Twelve s and d bosons between the U(5), O(6) and SU(3) limits: the lowest L = 6 level

In the interacting boson model of a nucleus, twelve bosons occupy one s and five d states. With n_d the number of d bosons, d̃_m = (−1)^m d_(−m) and T_k = [d† × d̃] coupled to rank k,
H = 60 n_d − Q·Q, Q = d†s + s†d̃ − 0.6 (√7/2) T₂,
in units of the quadrupole strength. Bound E, the lowest energy with angular momentum L = 6.

After allowing for any numerical error, bounds are rounded outwards (lower ones down, upper ones up), and gaps come from the printed numbers. In the pair matrices, diagonal elements are rounded down, and the others away from zero.

Q = 0.4 Q′ + 0.6 Q″ mixes generators of O(6) and SU(3), so Q·Q = 0.4 Q′·Q′ + 0.6 Q″·Q″ − 0.42 T₂·T₂. In the labels σ of O(6) and τ of O(5), Q′·Q′ = σ(σ + 4) − τ(τ + 3), while Q″·Q″ = C/2 − 3L(L + 1)/8 with the SU(3) Casimir C = λ² + μ² + λμ + 3λ + 3μ, and T₂·T₂ = [4n_d(n_d + 5) − 4τ(τ + 3) + L(L + 1)]/14. So at L = 6, H = f − 0.4 σ(σ + 4) − 0.3 C, with f = 60.6 n_d + 0.12 n_d² + 0.28 τ(τ + 3) + 10.71, and E is at least the sum of the parts' minima. This L allows τ = 3, 4, 5, 6, 7, … with n_d = τ, τ + 2, …, and f is least at n_d = 3, τ = 3. With σ ≤ 12 and C ≤ 24·27 (at λ = 24, μ = 0), E ≥ 198.63 − 76.8 − 194.4 ≥ −72.57. The first two parts both conserve τ, and together are tridiagonal in n_d, since σ(σ + 4) = 12·16 − P†P with P = d̃·d̃ − s². At τ = 3 the diagonal is (150.63, 270.55, 397.83, 532.47, 674.47) and the off-diagonal −0.4·(√1584, √2184, √1800, √816), with no eigenvalue below 148.52. Next, τ = 4 has none below 206.59, τ = 5 none below 266.33 and τ = 6 none below 327.71, nor do the remaining τ. So E ≥ 148.52 − 194.4 ≥ −45.88.

H is also a sum over 66 pairs, once one-body terms are shared among 11 partners. On the pair states (s², d²) of spin 0, (sd, d²) of spin 2 and d² of spin 4, the pair Hamiltonian, rounded so that its lowest eigenvalues can only fall, is [−0.9091, −4.4722; −4.4722, 9.3527], [2.8518, 2.245; 2.245, 10.8827] and 10.2527, with lowest eigenvalues ≥ −2.5846, 2.2668 and 10.2527. So E ≥ 66·(−2.5846) ≥ −170.59. Fixing ⟨L·L⟩ = 42 gives −56.79. That optimum is no state, since its unrounded moments give ⟨|d†s − s†d̃|²⟩ ≈ −37 and ⟨T₃·T₃⟩ ≈ −1.5.

Squares of one-body operators can't be negative, so they can be subtracted from H first, as can any multiple of L·L − 42, which vanishes in this sector. The best choice, rounded, is O₁†·O₁ + 1.2 (L·L − 42), with O₁ = −0.4 d†s + 1.6 s†d̃ + 0.1 (√7/2) T₂. The pair matrices become [−0.291, −1.61; −1.61, 22.7036], [−0.0662, 2.0205; 2.0205, 17.0761] and −0.3714, with lowest eigenvalues ≥ −0.4032, −0.3012 and −0.3714. So E ≥ 66·(−0.4032) ≥ −26.62. Unrounded, the bound is −25.95. Reoptimized, it falls to −54.04 without the squares of rank 2, while any other one kind can be left out to these digits.

The lowest L = 6 states of the three symmetry limits, and diagonalization (243 states), give upper bounds. The relaxations' moments are uncertified.
source | bound on E | ⟨n_d⟩ | ⟨n_d²⟩ | ⟨Q·Q⟩
U(5) vibrator | ≤ 75.04 | 3.00 | 9.00 | 104.97
O(6) γ-soft rotor | ≤ 161.84 | 5.77 | 36.00 | 184.32
SU(3) rotor | ≤ 244.00 | 7.96 | 65.89 | 233.40
diagonalization | ≤ 52.01 | 3.46 | 12.67 | 155.36
with squares (30 ms) | ≥ −25.95 | 1.17 | 11.06 | 95.96
pairs and L·L (20 ms) | ≥ −56.79 | 1.55 | 18.64 | 149.97
So −25.95 ≤ E ≤ 52.01, with the lower bound from the unrounded squares, which aren't printed. Relative to the quadrupole energy 155.36, the gaps are 80% for the separate Casimirs, 63% for the tridiagonal bound, 70% for pairs with ⟨L·L⟩ fixed and 50% with squares. Those last two fix only the mean of L·L, and mixing 7/100 of the true L = 24 level into the L = 0 one meets that at the energy (7/100)·676.68 + (93/100)·(−75.65) ≈ −22.99, which no positivity condition could exclude.

Two lower bounds and the upper bound, for even L up to 8:
L | tridiagonal | with squares | E ≤
0 | −220.34 | −76.12 | −75.65
2 | −166.02 | −69.04 | −37.80
4 | −107.84 | −52.35 | 4.65
6 | −45.88 | −25.95 | 52.01
8 | 19.84 | 10.12 | 104.17
E(2) − E(0) lies between 6.61 and 38.32, and the ratio [E(4) − E(0)]/[E(2) − E(0)] between 0.61 and 12.15.